Bound states of a network with five attractive vertices and four leads

The wires are AB, AI, BC, CD, CE, FG, FI, GH, IJ, IL, JK, MN of length 1; DF, JM of length 2. Half-infinite leads start at B, E (two of them) and K. A continuous ψ has the energy ∫ψ′² + Σαψ(vertex)², with α = −1 at A and D; α = −1/2 at F, H and N; α = 0 at I and J; α = 1 at B and E; α = 2 at C; α = 3 at G, K, L and M. Count the levels λ = −κ² below the continuum, and bound them.

Bounds on λ and κ are rounded outwards (lower ones down, upper ones up), and for the supersolution κ coth κℓ is rounded down and κ/sinh κℓ up. Percentages and factors come from the printed bounds, and are rounded up.

For given vertex values, named after the vertices, the least energy is approached with ψ linear on the wires and nearly constant on the leads:

A² + 3B² + 5C² + D²/2 + 2E² + 2F² + 5G² + H²/2 + 4I² + 5J²/2 + 4K² + 4L² + 9M²/2 + N²/2 − 2AB − 2AI − 2BC − 2CD − 2CE − DF − 2FG − 2FI − 2GH − 2IJ − 2IL − 2JK − JM − 2MN
= 2(E − C/2)² + (1/2)(H − 2G)² + 3(G − F/3)² + 4(K − J/4)² + 4(L − I/4)² + (1/2)(N − 2M)² + (5/2)(M − J/5)² + (43/20)(J − 20I/43)² + (A − B − I)² + 2(B − C/2 − I/2)² + 4(C − D/4 − I/8)² + (1/4)(D − 2F − I/2)² + (2/3)(F − 15I/8)² − (941/1376)I².

With one negative square, there is exactly one negative level.

Cutting every wire at its midpoint lowers all levels, and forcing ψ = 0 at a vertex's neighbours raises the lowest. Either way, each attractive vertex is left at the centre of a star, whose κ solves one equation.

vertex | cut star | pinned star
A | κ[2 tanh(κ/2)] = 1, κ ≤ 1.044 | unbound: Σ1/ℓ = 2 ≥ 1
D | κ[tanh(κ/2) + tanh(κ)] = 1, κ ≤ 0.888 | unbound: Σ1/ℓ = 3/2 ≥ 1
F | κ[2 tanh(κ/2) + tanh(κ)] = 1/2, κ ≤ 0.514 | unbound: Σ1/ℓ = 5/2 ≥ 1/2
H, N | κ[tanh(κ/2)] = 1/2, κ ≤ 1.044 | unbound: Σ1/ℓ = 1 ≥ 1/2

So λ₁ ≥ −1.09. No pinned star binds, though the network does.

For given vertex values, the least energy plus κ²∫ψ² is a quadratic form. Its matrix Q has the diagonal α + κ×(leads) + Σκ coth κℓ and the off-diagonals −κ/sinh κℓ. At κ = 0.15, (κ coth κℓ, κ/sinh κℓ) is (1.007, 0.997) for ℓ = 1; (0.514, 0.493) for ℓ = 2. Rounded down and applied to (63, 29, 29, 104, 13, 51, 17, 34, 35, 17, 5, 9, 4, 8), Q gives

A: 1.014×63 − 0.997×(29 + 35) = 0.074
B: 3.164×29 − 0.997×(63 + 29) = 0.032
C: 5.021×29 − 0.997×(29 + 104 + 13) = 0.047
D: 0.521×104 − 0.997×29 − 0.493×51 = 0.128
E: 2.307×13 − 0.997×29 = 1.078
F: 2.028×51 − 0.493×104 − 0.997×(17 + 35) = 0.312
G: 5.014×17 − 0.997×(51 + 34) = 0.493
H: 0.507×34 − 0.997×17 = 0.289
I: 4.028×35 − 0.997×(63 + 51 + 17 + 9) = 1.4
J: 2.528×17 − 0.997×(35 + 5) − 0.493×4 = 1.124
K: 4.157×5 − 0.997×17 = 3.836
L: 4.007×9 − 0.997×35 = 1.168
M: 4.521×4 − 0.493×17 − 0.997×8 = 1.727
N: 0.507×8 − 0.997×4 = 0.068

Such a positive vector with no negative row (a supersolution) makes Q positive semidefinite, so λ₁ ≥ −0.0225. In general Q has one negative pivot for each level below −κ². Take the pivots from A to N.

At κ = 0.127 they are 1.01, 2.15, 4.55, 0.298, 1.88, 1.13, 4.13, 0.265, 0.709, 1.12, 3.24, 0.358, 2.49, 0.106, and at 0.126 the negative one is N's −0.089, so −0.01613 ≤ λ₁ ≤ −0.01587.

Against that upper bound, κ² of the deepest cut star overstates the binding energy by at most a factor of 69, and the supersolution, with κ set just above the numerical ground state's, overstates it by at most 42%.

With R the inverse of the zero-energy form's matrix, changing one α by −1/Rᵥᵥ makes that form singular, and a level passes through zero.

vertex | α | Rᵥᵥ | the count becomes
A | −1 | −4.692 | 0 for α ≥ about −0.787
B | 1 | −1.031 | 0 for α ≥ about 1.97
C | 2 | −1.187 | 0 for α ≥ about 2.84
D | −1 | −16.41 | 0 for α ≥ about −0.939
E | 1 | 0.2032 | 2 for α < about −3.92
F | −1/2 | −3.641 | 0 for α ≥ about −0.225
G | 3 | −67/941 | 0 for α ≥ about 17.0
H | −1/2 | 1614/941 | 2 for α < −874/807 ≈ −1.08
I | 0 | −1.462 | 0 for α ≥ about 0.684
J | 0 | 140/941 | 2 for α < −941/140 ≈ −6.72
K | 3 | 244/941 | 2 for α < −209/244 ≈ −0.857
L | 3 | 0.15861 | 2 for α < about −3.30
M | 3 | 382/941 | 2 for α < 205/382 ≈ 0.537
N | −1/2 | 3.624 | 2 for α < about −0.776